Boundary terms in a cluster bound for the attractive Hubbard model on the anisotropic triangular lattice at n = 7/6

Spin-½ electrons move on an infinite two-dimensional lattice. The bond vectors, in the lattice basis, are of two types:
  α (sides): (1,0), (0,1), with t = 1
  β (one diagonal): (1,1), with t = 0.8
Each site has six bonds.

  H = −Σ_bonds t T_ij + Σ_sites U d_i,

with T_ij = Σ_σ (c†_iσ c_jσ + h.c.), n_i = n_i↑ + n_i↓ and d_i = n_i↑ n_i↓. Here U = −1. There are n = 7/6 electrons per site, and e is the ground-state energy per site.

Take the cluster 00 01 11 12, with sites numbered 1 to 4 in that order. Sites are named by position, so 10 is the site at (1,0). Which equalities between the means of equivalent operators raise its lower bound on e most, starting from equal weights?

Bounds are rounded outwards (lower ones down, upper ones up). Gaps and percentages come from the printed numbers.

Averaging a ground state over the lattice's symmetries keeps its energy and gives equivalent terms equal means. So if a cluster operator h has the same total coefficient, for each type of term, as one cell of H − μ Σ n_i, then e − (7/6)μ = ⟨h⟩, which is at least the lowest level λ of h over all sectors of particle number and Sᶻ. Each bound has its own best μ, and a cluster's means refer to a mixture of the lowest states of h with the right density. The cluster has the bonds α 12 23 34, β 13 24. Equal weights give
  h = −(2/3)(T_12 + T_23 + T_34) − 0.4(T_13 + T_24) − 0.25(d_1 + d_2 + d_3 + d_4) − μ[0.25(n_1 + n_2 + n_3 + n_4)],
and e ≥ −2.9693 at μ ≈ 2.36. The largest sector has 36 states. Some of the means that should agree are (uncertified)
  d_1 0.505, d_2 0.298;
  T_12 1.301, T_23 0.836;
  n_1 1.374, n_2 0.960.

Upper bounds come from trial states. Uncorrelated sites, filled at random so as to minimize just the on-site terms, have energy −7/12. A Hartree–Fock state with no appreciable local spins and about equal densities on all sites gives e ≤ −2.0278. Separate strips holding 5/6 of the bonds, in matrix-product states of bond dimension 50, give e ≤ −1.8148. A gap is the distance from a lower bound to −2.0278, relative to the energy −7/12 + 2.0278 ≈ 1.4445 gained over the uncorrelated sites.

If operators F and G are equivalent in the lattice, a multiple of F − G may be added to h, and the best one forces ⟨F⟩ = ⟨G⟩. Below, operators are averaged over the permutations generated by (1 4)(2 3). We write X_ij = Σ_σ (c†_iσ c_jσ + h.c.) n_i,−σ, Y_ij = Σ_σ (c†_iσ c_jσ + h.c.)(n_i,−σ − n_j,−σ)² and R_kij = c†_k↑ c†_k↓ (c_i↓ c_j↑ + c_j↓ c_i↑) + h.c. For the five types of operator whose means disagree most, among simple ones on up to three orbitals, imposing just the most violated relation gives
  X_12 − X_23, with mean 0.509: e ≥ −2.9226;
  Y_12 − Y_23, with mean 0.508: e ≥ −2.9587;
  T_12 − T_23, with mean 0.465: e ≥ −2.9625;
  n_1 − n_2, with mean 0.414: e ≥ −2.9208;
  n_1 n_2 − n_2 n_3, with mean 0.297: e ≥ −2.9631.
Each step below makes such trials and keeps the best, reoptimizing all coefficients. An arrow is a translation, and ~ another symmetry.
step | F | G | their sites | ⟨F⟩, ⟨G⟩ before | both after | lower bound | its rise as a share of the starting gap
1 | n_1 | n_2 | 00 → 01 | 1.374, 0.960 | 1.167 | −2.9208 | 5.2%
2 | T_12 | T_23 | 00 01 ~ 01 11 | 1.439, 0.488 | 1.049 | −2.7619 | 17%
3 | X_12 | X_23 | 00 01 ~ 01 11 | 0.542, 0.441 | 0.553 | −2.7496 | 1.3%
4 | n_2 d_4 | n_1 d_3 | 01 12 → 00 11 | 0.467, 0.432 | 0.445 | −2.7459 | 0.4%
5 | R_234 | R_123 | 01 11 12 ~ 00 01 11 | 0.016, −0.052 | −0.035 | −2.7449 | 0.1%
6 | d_1 | d_2 | 00 → 01 | 0.388, 0.382 | 0.384 | −2.7439 | 0.1%
7 | d_2 T_34 | d_1 T_23 | 01 11 12 ~ 00 01 11 | 0.423, 0.404 | 0.414 | −2.7435 | 0.04%

Steps 3, 4, 5 and 7 bring in operators that h did not contain. Rounded to three decimals, the final certificate, at μ = 2.085, adds to h
  0.334(n_1 − n_2) + 0.169(T_12 − T_23) + 0.278(X_12 − X_23) − 0.036(n_2 d_4 − n_1 d_3) + 0.038(R_234 − R_123) + 0.472(d_1 − d_2) + 0.04(d_2 T_34 − d_1 T_23).
With 0, 1, 2, … electrons the lowest levels are about 0.00, −2.08, −4.47, −4.86, −5.176, −5.176, −5.176, −5.169, −5.170. The proved minimum gives e ≥ −5.1763 + 2.085 × 7/6 = −2.7438. A separate certificate, not shown, has less rounded coefficients, and its own minimum over all particle numbers gives −2.7435.

Optimizing the weights of H's terms imposes 3 relations and gives −2.7619. Whole families, with S_i the spin at i, P_ij = c†_i↑ c†_i↓ c_j↓ c_j↑ + h.c. and S_ij = ½ c†_i σ c_j + h.c. (σ being the Pauli matrices), add to that:
family | more relations | lower bound | share of that gap closed
+ X_ij | 3 | −2.7439 | 2.5%
+ S_i·S_j | 1 | −2.7508 | 1.5%
+ d_i d_j | 1 | −2.7512 | 1.5%
+ Y_ij | 1 | −2.7521 | 1.3%
+ n_i d_j | 3 | −2.7526 | 1.3%
+ n_k S_i·S_j | 1 | −2.7539 | 1.1%
+ d_k S_i·S_j | 1 | −2.7568 | 0.7%
+ n_i n_j | 1 | −2.7569 | 0.7%
+ P_ij | 1 | −2.7606 | 0.2%
+ the families on up to two orbitals together | 11 | −2.7434 | 2.5%
+ the families on up to three orbitals together | 17 | −2.7434 | 2.5%
The first eight families' largest mismatches at the optimized weights are X_12 0.541 against X_23 0.443; S_1·S_2 −0.108 against S_2·S_3 −0.148; d_2 d_3 0.199 against d_1 d_2 0.146; Y_23 0.904 against Y_12 0.787; n_2 d_3 0.463 against n_2 d_1 0.401; n_2 S_3·S_4 −0.107 against n_1 S_2·S_3 −0.156; d_2 S_3·S_4 −0.037 against d_1 S_2·S_3 −0.053; n_2 n_3 1.276 against n_1 n_2 1.212.
The families S_k·S_ij, R_kij, n_k T_ij and d_k T_ij, with four relations in all, gain next to nothing alone and have no row. The last row took 0.1 s from a warm start, and the seven chosen relations reach 99.96% of its gain over their starting point.

The gap 0.7156 of the best bound splits among the terms of H by the difference of their uncertified means:
term | coefficient per site | mean in the bound | in the best trial state | part of the gap
d_i | −1 | 0.383 | 0.340 | 0.043
T_ij on α bonds | −2 | 1.103 | 0.667 | 0.872
T_ij on β bonds | −0.8 | 0.194 | 0.443 | −0.199

Result: −2.7434 ≤ e ≤ −2.0278, a gap of 50%. The lower bound comes from adding the families on up to two orbitals together, by a separate certificate that is not shown.